Lower bounds from spin-reflection positivity for a 14-site piece of the square lattice in the attractive Hubbard model

The sites, with one orbital each, lie on a square grid:

 1   2   3   4
 5   6       7   8
 9  10  11  12
    13  14

The 17 nearest-neighbour bonds are 1–2–3–4, 5–6, 7–8, 9–10–11–12, 13–14, 1–5, 2–6, 4–7, 5–9, 6–10, 7–12, 10–13 and 11–14. The Hamiltonian is H = −Σ tᵢⱼhᵢⱼ + U Σ nᵢ↑nᵢ↓, where hᵢⱼ = Σσ (c†ᵢσ cⱼσ + h.c.) hops along a bond. The hopping tᵢⱼ is 0.5 on the diagonals 1–6, 2–5, 3–6, 3–7, 4–8, 5–10, 6–9, 6–11, 7–11, 8–12, 9–13, 10–14, 11–13 and 12–14, and 1 on the other bonds, with U = −3.

E(N) is the lowest energy of this finite lattice model with N electrons. We certify E(6) and its even neighbours.

Bounds are rounded outwards (lower ones down, upper ones up), unless marked ≈. Differences and percentages come from the printed numbers, and errors marked < are rounded up.

Every multiplet of 6 electrons has a state with three of each spin. Its amplitudes form a 364×364 matrix W, indexed by the up and down occupations a and b. H acts as L(W) = TW + WT + D∘W, where T is the one-body operator for three spinless fermions, ∘ multiplies entries and D(a, b) = −3a·b. So D is minus a Gram matrix.

Replacing a Hermitian W by |W| can't raise that term and changes no other, so some lowest state has W₀ ⪰ 0 (Lieb). If W ≻ 0 and L(W) ⪰ eW, then E(6) tr(W₀W) = tr(W₀L(W)) ≥ e tr(W₀W). This matrix form of Barta's bound needs only 364×364 factorizations for 132,496 amplitudes. The one-electron levels are −3.739, −2.545, −2.289, −0.773, −0.704, 0.024, 0.494, 0.659, 0.965, 1.370, 1.525, 1.559, 1.670 and 1.784. W = 1 has L(W) = 2T − 9, so the lowest three give e ≈ 2×(−8.573) − 9 = −26.146. The best determinant found gives −19.23674 and a converged Lanczos vector −19.95011. Errors below are measured from the latter, as shares of the correlation energy between the two, 0.71337.

The matrix exp(−βT) is a number-projected BCS state, and multiplying its entries by exp(−gD), a Gutzwiller factor, keeps it positive. With tr W² = 1 and δ = 10⁻⁷ added to the diagonal, the largest e and the Rayleigh quotient bracket E(6) (a dash is below −100):

β | g = 0 | g = 0.05 | g = 0.1 | g = 0.2 | g = 0.3
0.3 | [−21.7, −16.4] | [−22.0, −15.8] | [−22.3, −15.2] | [−22.9, −13.9] | [−23.5, −12.8]
0.5 | [−24.0, −18.4] | [−20.80, −18.1] | [−21.1, −17.7] | [−21.8, −16.4] | [−22.4, −15.0]
0.7 | [−65, −19.15] | [−24.5, −19.16] | [−20.51, −18.97] | [−21.1, −18.0] | [−21.8, −16.6]
1.5 | [–, −19.30] | [−52, −19.65] | [−27.1, −19.862] | [−21.2, −19.71] | [−21.1, −18.8]
3 | [–, −19.18] | [−73, −19.56] | [−62, −19.80] | [−50, −19.76] | [−43, −19.01]
10 | [–, −19.17] | [–, −19.55] | [–, −19.79] | [–, −19.75] | [–, −19.01]

The best lower bound here, at β = 0.7 and g = 0.1, errs by 78%, and the best upper bound, at β = 1.5 and g = 0.1, by 12%. The latter state's own lower bound is worse than that of W = 1. Lanczos vectors grown from W = 1 needn't be positive, so δ is tuned for their lower bounds.

steps | least eigenvalue of W | δ | E(6) ≥ | error | E(6) ≤ | error
4 | −0.02 | 0.03 | −21.18 | 172% | −18.047 | 267%
8 | −0.008 | 0.1 | −21.33 | 193% | −19.894 | 7.9%
12 | −4×10⁻⁴ | 0.01 | −21.00 | 147% | −19.9485 | 0.23%
16 | −5×10⁻⁵ | 0.001 | −20.23 | 39% | −19.95005 | 0.0084%
24 | 5×10⁻⁶ | 3×10⁻⁵ | −19.962 | 1.7% | −19.95011 | <0.002%

After 68 Lanczos steps, W's eigenvalues begin 0.933, 0.147, 0.134, 0.111 and 0.109. With δ = 10⁻⁷ it proves −19.95014 ≤ E(6) ≤ −19.95011, in 0.7 s. Other sectors go the same way.

N | size of W | free electrons | E(N) ≥ | E(N) ≤ | E(N) − E(N − 2)
2 | 14 | −7.478 | −7.9945 | −7.9944 | –
4 | 91 | −12.568 | −14.1310 | −14.1309 | [−6.1366, −6.1364]
6 | 364 | −17.146 | −19.9502 | −19.9501 | [−5.8193, −5.8191]
8 | 1001 | −18.692 | −23.7054 | −23.7053 | [−3.7553, −3.7551]

So at N = 6 the next pair costs 2.0638 to 2.0642 more than the last, against 3.032 for free electrons.